First stop band for sound in a laminate of three layers

Longitudinal waves cross an infinite laminate of period 1, obeying −(p u′)′ = λ w u with λ = (2πν)². Its layers have thicknesses d = 0.2, 0.3 and 0.5, moduli p = 4, 4 and 1, and densities w = 8, 5 and 1. Bound the frequencies ν₁ and ν₂ at the edges of the first gap.

Bounds are rounded outwards (lower ones down, upper ones up). Percentages come from the printed numbers, and those after “at least” are rounded down.

The edges are the two lowest antiperiodic eigenvalues λⱼ = 1/xⱼ, and by Hadamard's theorem the period's transfer matrix has (2 + tr T)/4 = Π(1 − λxⱼ). A layer with r = d/p, m = wd and φ² = λrm multiplies (u, pu′) by [[cos φ, r sin φ/φ], [−λm sin φ/φ, cos φ]]. The running product T is a power series with exact rational coefficients, shown here cut short and rounded:

through layer | r | m | T₁₁ | T₁₂ | T₂₁ | T₂₂
1 | 0.05 | 1.6 | 1 − 0.04λ + 0.00026667λ² | 0.05 − 0.00066667λ | −1.6λ + 0.021333λ² | 1 − 0.04λ + 0.00026667λ²
2 | 0.075 | 1.5 | 1 − 0.21625λ + 0.0068940λ² | 0.125 − 0.0078854λ | −3.1λ + 0.19946λ² | 1 − 0.17125λ + 0.0054503λ²
3 | 0.5 | 0.5 | 1 − 1.8913λ + 0.20084λ² | 0.625 − 0.12997λ | −3.6λ + 0.71592λ² | 1 − 0.35875λ + 0.036008λ²

The full, unrounded product has
(2 + tr T)/4 ≈ 1 − 0.5625 λ + 0.0592123698 λ² − 0.00247345697 λ³ + 5.52683794×10⁻⁵ λ⁴ − 7.68054417×10⁻⁷ λ⁵ + …

The xⱼ are the Green's operator's eigenvalues, all positive, and Newton's identities give its traces sₙ = Σ xⱼⁿ:
s₁ = Σr Σm/4 = 0.625×3.6/4 = 0.5625
s₂ ≈ 0.5625 s₁ − 0.0592123698 × 2 ≈ 0.197981510
s₃ ≈ 0.5625 s₂ − 0.0592123698 s₁ + 0.00247345697 × 3 ≈ 0.0854780123
s₄ ≈ 0.5625 s₃ − 0.0592123698 s₂ + 0.00247345697 s₁ − 5.52683794×10⁻⁵ × 4 ≈ 0.0375286736
s₅ ≈ 0.5625 s₄ − 0.0592123698 s₃ + 0.00247345697 s₂ − 5.52683794×10⁻⁵ s₁ + 7.68054417×10⁻⁷ × 5 ≈ 0.0165109738

Since x₁ ≤ s₁, ν₁ ≥ 0.212 (Lyapunov, Krein). The ratio sₙ/sₙ₋₁ bounds x₁ from below, being a weighted mean of the xⱼ. Likewise the roots of (s₃ − xs₂)(s₅ − xs₄) = (s₄ − xs₃)² are Ritz values, and bound x₁ and x₂ from below. From these s₂ to s₅, x² − 0.49388354x + 0.023676502 ≈ 0, so x₁ ≥ 0.44008 and x₂ ≥ 0.0538. Each leaves less of s₅ for the other: x₁⁵ + x₂⁵ ≤ s₅, with x₂ ≤ x₁, gives x₁ ≤ 0.44011 and x₂ ≤ 0.0847. The exact traces confirm all four. Without rounding, in terms of ν = 1/(2π√x), and ending at other traces, against a true gap of about 0.4040 (uncertified, from the roots of 2 + tr T):

last trace | ν₁ | ν₂ | share of the gap proved
1 | ≥ 0.212 | ≥ 0.300 | none
2 | [0.238, 0.269] | ≥ 0.305 | 8.91%
3 | [0.2397, 0.2423] | ≥ 0.384 | 35.1%
4 | [0.23989, 0.24004] | [0.468, 0.896] | 56.4%
5 | [0.2399076, 0.2399124] | [0.555, 0.687] | 78.0%
6 | [0.2399081, 0.2399084] | [0.606, 0.655] | 90.6%
7 | [0.2399082, 0.2399083] | [0.630, 0.647] | 96.6%
8 | [0.2399082, 0.2399083] | [0.6395, 0.6448] | 98.9%
9 | [0.2399082, 0.2399083] | [0.6425, 0.6442] | 99.7%

Nine traces take 9 ms and forbid 0.2399083 < ν < 0.6425, a band 91% as wide as its central frequency. By their upper bounds, the two edges supply at least 78% and 10% of s₁, and 99% and 0.26% of s₃. The travel time is Σ√(rm) ≈ 0.283 + 0.335 + 0.500, so Bragg's condition gives ν ≈ 0.447, inside the gap.